A moment bootstrap for the spinless t–V model on a chain with four-rings and four sites per cell at n = 1/2

Spinless fermions move on an infinite one-dimensional lattice with sites A, B, C and D in each cell. Each cell's bonds, with the far end's cell offset in brackets, are of five types:
  α: A–C
  β: B–C
  γ: C–D
  δ: A–A(1)
  ζ: A–D(1), D–A(1)
Coordination numbers are 5 for A, 1 for B, and 3 for C and D.

  H = Σ_bonds [−t T_ij + V q_i q_j],

with T_ij = c†_i c_j + h.c. and q_i = n_i − ½. Here t = 1 and V = 1.5. There are n = 1/2 fermions per site, or 2 per cell, and e is the ground-state energy per site. Which families of operators raise the lower bound on e most?

Bounds on e are rounded outwards (lower ones down, upper ones up), and a tiny safety margin can shift even round values. Gaps and percentages come from the rounded bounds.

For any operators O_a, the matrix ⟨O_a† O_b⟩ is positive semidefinite. The expectation values (moments) of a ground state averaged over the symmetries of H, particle–hole included, obey this. So the least energy of all symmetric moments that do, and that have the given density, is a lower bound, which a sum of squares certifies. Sites are named by position, so B1 is site B of cell 1. The equations of motion
  [c(A1), H] = −[c(A0) + c(D0) + c(C1) + c(A2) + c(D2)] + 1.5 [q(A0) + q(D0) + q(C1) + q(A2) + q(D2)] c(A1),
  [c(B0), H] = −c(C0) + 1.5 q(C0) c(B0),
  [c(C0), H] = −[c(A0) + c(B0) + c(D0)] + 1.5 [q(A0) + q(B0) + q(D0)] c(C0)
suggest which O to try.

Positive density matrices on single bonds, kept throughout, give e ≥ −2.0626. At that optimum the amplitudes g = ⟨c†_i c_j⟩ around site A have Σg² = 5 × 0.500² ≈ 1.250, above Pauli's limit ⟨n⟩(1 − ⟨n⟩) = 0.500 × 0.500 ≈ 0.250. Operators are taken from windows: those of radius 0 to 4, counted in bonds, around the site C0 hold 1, 4, 8, 14 and 22 sites. Taking as O every c_i and c†_i in the largest window gives −1.2679. With windows of radius 0, 1, 2, 3 and 4 this bound is −2.0626, −1.7456, −1.3094, −1.2770 and −1.2679.

Upper bounds come from trial states. Uncorrelated sites, filled at random, have energy 0. A Hartree–Fock state in a doubled cell (densities that differ by up to 0.74 on equivalent sites) gives e ≤ −0.9086. Matrix-product states of bond dimension 16, 40 and 100 give e ≤ −0.9140, −0.9144 and −0.9145. A gap is the distance from a lower bound to −0.9145, relative to the energy 0.9145 gained over the uncorrelated sites.

Each round now tries every remaining family and keeps the best. One-site operators fill the window of radius 4, and the others that of radius 3, which has 19 bonds. Here a pair i, j is a bond; a triple i, j, k is any three connected sites; l is two bonds from i. Adjoints are included. The 6-site ρ is the density matrix of the sites A0 A1 B1 C1 D1 A2. A ground state also has ⟨[H, O]⟩ = 0, which is tried for number-conserving O of low degree whose equation needs no new moments. Trials above a size limit were skipped. Each entry is the rise of the rounded lower bound, in percent of the distance 0.3534 from −1.2679 to the upper bound, and 0 stands for anything under 0.05.
family | new moments at first | round 1 | round 2 | round 3 | round 4 | round 5
{n_i, c†_i c_j} | 143 | 55.5 | 2.3 | 0.3 | 0.6 | kept
c_i c_j | 55 | 0 | 0 | 0 | 0 | 0
q_i c_j | 172 | 87.5 | kept | kept | kept | kept
q_i q_j | 51 | 0 | 0 | 0 | 0 | 0
c†_i c_j c_k | 1063 | 0 | not tried | not tried | not tried | not tried
q_i q_j c_k | 1349 | 83.5 | not tried | not tried | not tried | not tried
q_i c_l | 338 | 0 | 4.6 | kept | kept | kept
6-site ρ | 130 | 68.7 | 2.2 | 0.4 | 0.5 | 0.4
⟨[H, O]⟩ = 0 | 0 | no equations | 0.6 | 0.6 | kept | kept
Once q_i c_j is in, the gain from q_i c_l grows from 0% to 4.6%. Once q_i c_j is in, the gain from ⟨[H, O]⟩ = 0 grows from 0% to 0.6%. Most of what 6-site ρ offered in round 1 is also supplied by q_i c_j. Most of what {n_i, c†_i c_j} offered in round 1 is also supplied by q_i c_j.

In the ladder each row adds to those above it. The last columns are some uncertified means at one optimum. Sums and limits use their unrounded values.
added | moments | largest matrix | seconds for this solve alone | lower bound | gap | T_ij on α | T_ij on γ | T_ij on δ | T_ij on ζ | q_i q_j on ζ | Σg² | Pauli's limit
bonds only | 10 | 2 | <0.1 | −2.0626 | 126% | 1.000 | 1.000 | 1.000 | 1.000 | −0.250 | 1.250 | 0.250
c_i | 29 | 22 | <0.1 | −1.2679 | 39% | 0.332 | 0.360 | 0.223 | 0.525 | −0.250 | 0.190 | 0.250
q_i c_j | 201 | 60 | <0.1 | −0.9586 | 4.8% | 0.259 | 0.358 | 0.217 | 0.433 | −0.167 | 0.134 | 0.250
q_i c_l | 718 | 122 | 0.6 | −0.9422 | 3.0% | 0.256 | 0.345 | 0.197 | 0.423 | −0.164 | 0.125 | 0.250
⟨[H, O]⟩ = 0 | 718 | 122 | 0.6 | −0.9401 | 2.8% | 0.238 | 0.327 | 0.196 | 0.418 | −0.168 | 0.121 | 0.250
{n_i, c†_i c_j} | 824 | 122 | 0.7 | −0.9379 | 2.6% | 0.239 | 0.324 | 0.195 | 0.429 | −0.164 | 0.126 | 0.250
6-site ρ | 895 | 122 | 0.9 | −0.9365 | 2.4% | 0.235 | 0.316 | 0.196 | 0.433 | −0.164 | 0.127 | 0.250

From the bound −0.9365 after round 5, leaving out c_i costs 0.0313; q_i c_j costs 0.0127; q_i c_l costs 0.0057; ⟨[H, O]⟩ = 0 costs 0.0030; {n_i, c†_i c_j} costs 0.0018; 6-site ρ costs 0.0014.

The gap 0.0220 of the best bound splits among the terms of H by the difference of their uncertified means:
term | coefficient per site | mean in the bound | in the best trial state | part of the gap
T_ij on α bonds | −0.25 | 0.2347 | 0.2491 | −0.0036
q_i q_j on α bonds | 0.375 | −0.0944 | −0.1046 | −0.0038
T_ij on β bonds | −0.25 | 0.8171 | 0.7664 | 0.0127
q_i q_j on β bonds | 0.375 | −0.2195 | −0.2154 | 0.0015
T_ij on γ bonds | −0.25 | 0.3158 | 0.3386 | −0.0057
q_i q_j on γ bonds | 0.375 | −0.1067 | −0.1187 | −0.0045
T_ij on δ bonds | −0.25 | 0.1960 | 0.1964 | −0.0001
q_i q_j on δ bonds | 0.375 | −0.1290 | −0.1332 | −0.0016
T_ij on ζ bonds | −0.5 | 0.4333 | 0.3832 | 0.0251
q_i q_j on ζ bonds | 0.75 | −0.1638 | −0.1611 | 0.0020

Result: −0.9365 ≤ e ≤ −0.9145, a gap of 2.4%.